Weighted clusters for the spin-1 bilinear-biquadratic model on the pendant-spin Shastry–Sutherland lattice, J = (−1, −1, −1), b = 4

Spins 1 sit on the infinite Shastry–Sutherland lattice with one extra site hanging from every site. Its 2D cell has eight sites (A1 to A4, B1 to B4), and A2(−1,0) is A2 shifted by (−1,0) cells. Each cell's 14 bonds form three symmetry classes:
class 1, J₁ = −1: A1–A2, A1–A2(−1,0), A1–A4, A1–A4(0,1), A2–A3, A2–A3(0,1), A3–A4, A3–A4(1,0) (making a connected net)
class 2, J₂ = −1: A1–A3(−1,1), A2–A4 (making dimers)
class 3, J₃ = −1: A1–B4, A2–B3, A3–B1, A4–B2 (to the pendant sites, making dimers)
H = Σ J [Sᵢ·Sⱼ + b (Sᵢ·Sⱼ)²] counts each bond once, with b = 4 and ħ = 1. Bound the ground-state energy per site, e.

Bounds are rounded outwards (lower ones down, upper ones up), and a tiny safety margin can shift even round values. Gaps and percentages come from the printed numbers.

Let c₁, c₂, c₃ be the means of ⟨S·S⟩ over each class and q₁, q₂, q₃ those of ⟨(S·S)²⟩ over each class. Then e = −c₁ − 0.25 c₂ − 0.5 c₃ − 4q₁ − q₂ − 2q₃. One bond has S·S = −2, −1, 1 at total spin 0, 1, 2, with levels −14, −3, −5. Term by term, e ≥ −(7/4) × 14 = −24.5000.

Any state bounds e from above. These repeat a unit along the given cell vectors, perhaps with commuting or disjoint gates on top, so that interval arithmetic can evaluate them on the infinite lattice.
optimized unit | repeated by | e ≤
eight unentangled spins | (1,0) (0,1) | −14 + 10⁻⁶
one 8-site cluster | (1,0) (0,1) | −14.8259
one 8-site cluster joined by one 3-site gate | (1,0) (0,1) | −14.9760

For Anderson's cluster bound, spread one cell's total couplings, −8 for c₁, −2 for c₂, −4 for c₃, −32 for q₁, −8 for q₂ and −16 for q₃, over the matching terms in a cluster, to make an operator W. Averaged over its symmetry copies, ⟨W⟩ = 8e in the ground state, so e ≥ λ/8 for its lowest eigenvalue λ. The weights can be tuned, and other terms added with weights that cancel over equivalent places, since neither changes that average. These are five of 33 clusters tried with tuned weights, each the best trade-off of bound and simplicity in its size range, except IV, picked as a weaker contrast:
I, A1 with four of its six neighbours: A1, A3(−1,1), B4, A2(−1,0), A4(0,1)
II, a class-1 bond with four of its nine neighbours: A1, A2, A4, A3, A3(0,1), B3
III, A1 with its six neighbours and one further site: A1, A3(−1,1), B4, B1(−1,1), A2(−1,0), A4(0,1), A2, A4
IV, a class-2 bond with four of its eight neighbours and two further sites: A1, A3(−1,1), A2(−1,0), A4(0,1), B4, B1(−1,1), A2(0,1), A4(−1,0)
V, a class-2 bond with its eight neighbours: A1, A3(−1,1), A2(−1,0), A4(0,1), B4, B1(−1,1), A2, A4, A2(−1,1), A4(−1,1)

The table has certified lower bounds on e, with the number of free weights in brackets. The gap is from a row's best bound to the best trial state's energy, relative to 5.6427, that state's depth below the infinite-temperature energy −28/3.
cluster | sites | bonds by class | equal weights | tuned weights | added pair terms | added four-site terms | gap | seconds
I | 5 | 4+1+1 | −17.2171 | −16.5841 (2) | none free | none free | 28% | 0.2
II | 6 | 5+1+1 | −16.8906 | −16.2003 (8) | −16.2002 (10) | −16.2002 (16) | 22% | 0.3
III | 8 | 6+2+2 | −16.4853 | −15.8064 (8) | −15.7861 (12) | −15.7861 (22) | 14% | 3
IV | 8 | 4+3+2 | −16.7033 | −16.4546 (2) | none free | none free | 26% | 0.5
V | 10 | 8+3+2 | −16.3959 | −15.6641 (4) | none free | not run | 12% | 10
On V, tuned weights close 52% of the gap from −16.3959 and added pair terms none. The 6 sites of II beat the 8 of IV by 0.2544.

Number the sites of V from 1 to 10. Each row's terms share its weight evenly.
for | terms | equal weight | mean in a ground state of that W | tuned weight
c₁ | 1–3, 1–4, 2–3, 2–4 | −4 | −0.244 | 4.1
c₁ | 1–7, 1–8, 2–9, 2–10 | −4 | −0.148 | −12.1
c₂ | 1–2 | −2/3 | −0.049 | −6.9
c₂ | 7–8, 9–10 | −4/3 | −1.510 | 4.9
c₃ | 1–5, 2–6 | −4 | −1.222 | −4
q₁ | 1–3, 1–4, 2–3, 2–4 | −16 | 2.106 | −7.2
q₁ | 1–7, 1–8, 2–9, 2–10 | −16 | 1.955 | −24.8
q₂ | 1–2 | −8/3 | 1.696 | −13.5
q₂ | 7–8, 9–10 | −16/3 | 3.510 | 5.5
q₃ | 1–5, 2–6 | −16 | 3.216 | −16
Equal weights let q₂ be 1.696 on 1–2 but 3.510 on the equivalent 7–8. Tuning gives these two terms the weights −14 and 2.8, and both means become 2.154 in a mixture of the tuned W's lowest states. For total Sᶻ = 0, 1, 2, 3, 4, W's lowest levels are −125.3638, −125.3638, −125.3638, −124.8760, −123.7805, and no other sector goes below the least of them. With these rounded weights, interval Cholesky factorization proves W ≥ −125.3639, so e ≥ −15.6705. The table's −15.6641 comes from a separate certificate, with the weights tuned to seven decimals.

The best lower bound is the table's entry for V with tuned weights, whose certificate isn't printed. So −15.6641 ≤ e ≤ −14.9760, which is 0.9760 to 1.6641 below the unentangled state's −14.
uncertified mean | optimum of cluster V | best trial state | difference × coefficient in e
c₁ | −0.2411 | −0.1921 | −0.0490
c₂ | −0.2934 | −0.2538 | −0.0099
c₃ | −0.8123 | −0.6980 | −0.0572
q₁ | 2.1614 | 2.0357 | 0.5028
q₂ | 2.1538 | 2.1191 | 0.0347
q₃ | 2.7927 | 2.6593 | 0.2668
The last column adds up to 0.6882, which differs from cluster V's gap of 0.6881 owing to rounding.

Retuning cluster III, without added terms, at other values of b gives these bounds, beside some of its uncertified means:
b | e ≥ | q₁ | q₂ | q₃
1 | −3.5001 | 1.79 | 1.79 | 1.79
2 | −7.5680 | 2.25 | 2.21 | 2.59
3 | −11.6811 | 2.23 | 2.19 | 2.70
5 | −19.9375 | 2.20 | 2.17 | 2.79
6 | −24.0714 | 2.19 | 2.16 | 2.81
8 | −32.3433 | 2.18 | 2.15 | 2.84
Used as a trial state at another b, the original ground state has energy e + (−q₁ − 0.25 q₂ − 0.5 q₃)(b − 4), which can't be below that row's bound. Since e ≤ −14.9760, b = 8 gives q₁ + 0.25 q₂ + 0.5 q₃ ≤ (−32.3433 + 14.9760)/(−4) ≤ 4.342 and b = 1 gives q₁ + 0.25 q₂ + 0.5 q₃ ≥ (−3.5001 + 14.9760)/3 ≥ 3.825.